Temple and Schur bounds for Cr₂Fe₂ as a square

Sites 1, 3 are Cr³⁺ (s = 3/2); sites 2, 4 are Fe³⁺ (s = 5/2). H = Σ J Sᵢ·Sⱼ over 4 bonds (model values, cm⁻¹):
J = 11 on 2–3
J = 10 on 1–2, 1–4
J = 9 on 3–4
Bound E(S), the lowest energy of total spin S, and find the ground state's spin.

Bounds are rounded outwards (lower ones down, upper ones up), and the squared elements w and the terms of Schur's sum are rounded up. Errors and differences come from the printed numbers.

With S(…) summing spins, H is H₀ = 10 S(1,3)·S(2,4) plus V = S₂·S₃ − S₃·S₄. If S(1,3) and S(2,4) have spins a and b, H₀ has Kambe's levels ε = −5 a(a+1) − 5 b(b+1) + 5 S(S+1). Piece by piece,
  S₂·S₃ ≥ −(3/2)×(5/2 + 1) = −5.25
  −S₃·S₄ ≥ −(3/2)×(5/2) = −3.75
So V ≥ −5.25 − 3.75 = −9.

By Weyl, a sector's nth level is at least its nth ε − 9; ρ is this bound for n = 2. Its first Kambe state has ⟨H⟩ = η ≥ E, where each bond of V adds J × projection factors × the dot product of the groups it joins. V's squared elements w to other states follow from 6j symbols, and only nonzero ones are listed. Temple gives E ≥ η − Σw/(ρ − η) if η < ρ. The Schur complement gives E ≥ L if L < ρ and Σ w/(ε − 9 − L) ≤ η − L.

S = 2, 14 multiplets: (a, b) = (3, 5) at ε = −180, (3, 4) at −130, (2, 4) at −100, (3, 3) at −90, …
  η = −180 + 1×(1/2)×(1/2)×(−18) − 1×(1/2)×(1/2)×(−18) = −180, and ρ = −139.
  To (3, 4) at −130: w = (1 + 1)²×11/24 < 1.834
  To (2, 4) at −100: w = (1 + 1)²×55/48 < 4.584
  Temple: E ≥ −180 − 6.418/41 ≥ −180.1566.
  Schur: L = −180.1091 works, as 1.834/41.1091 + 4.584/71.1091 ≤ 0.04462 + 0.06447 = 0.10909 ≤ 0.1091.

S = 1, 10 multiplets: (a, b) = (3, 4) at ε = −150, (3, 3) at −110, (2, 3) at −80, (3, 2) at −80, …
  η = −150 + 1×(1/2)×(1/2)×(−15) − 1×(1/2)×(1/2)×(−15) = −150, and ρ = −119.
  To (3, 3) at −110: w = (1 + 1)²×15/28 < 2.14286
  To (2, 3) at −80: w = (1 + 1)²×15/7 < 8.57143
  Temple: E ≥ −150 − 10.71429/31 ≥ −150.3457.
  Schur: L = −150.2087 works, as 2.14286/31.2087 + 8.57143/61.2087 ≤ 0.0686623 + 0.1400362 = 0.2086985 ≤ 0.2087.

S = 3, 15 multiplets: (a, b) = (3, 5) at ε = −150, (2, 5) at −120, (3, 4) at −100, (2, 4) at −70, …
  η = −150 + 1×(1/2)×(1/2)×(−15) − 1×(1/2)×(1/2)×(−15) = −150, and ρ = −129.
  To (3, 4) at −100: w = (1 + 1)²×25/24 < 4.167
  To (2, 4) at −70: w = (1 + 1)²×11/12 < 3.667
  Temple: E ≥ −150 − 7.834/21 ≥ −150.3731.
  Schur: L = −150.1528 works, as 4.167/41.1528 + 3.667/71.1528 ≤ 0.10126 + 0.05154 = 0.1528 ≤ 0.1528.

Diagonalization certifies −180.094045 ≤ E(2) ≤ −180.094044. Errors from that upper end, relative to η − E ≈ −180 + 180.094044 = 0.094044, with Schur and Ritz keeping the lowest Kambe states exactly:
  Weyl: ≥ −189 (9470%)
  Temple: ≥ −180.1566 (67%)
  1 state: ≥ −180.1091 (16%), ≤ −180 (100%)
  2 states: ≥ −180.1012 (7.6%), ≤ −180.0366 (61%)
  3 states: ≥ −180.094063 (0.020%), ≤ −180.09382 (0.24%)
  6 states: ≥ −180.094050 (<0.01%), ≤ −180.093974 (0.074%)
With the true second level, about −130.21, in place of ρ, Temple's formula would give −180 − 6.418/49.79 ≈ −180.1289, an error of 37%.

For other spins Weyl gives E(0) ≥ −129 from (3, 3), E(4) ≥ −119 from (3, 5), E(5) ≥ −69 from (3, 5), and no less for the rest. So S = 2 is lowest, by between −150.2087 + 180.094044 = 29.885344 and −150 + 180.094045 = 30.094045 cm⁻¹.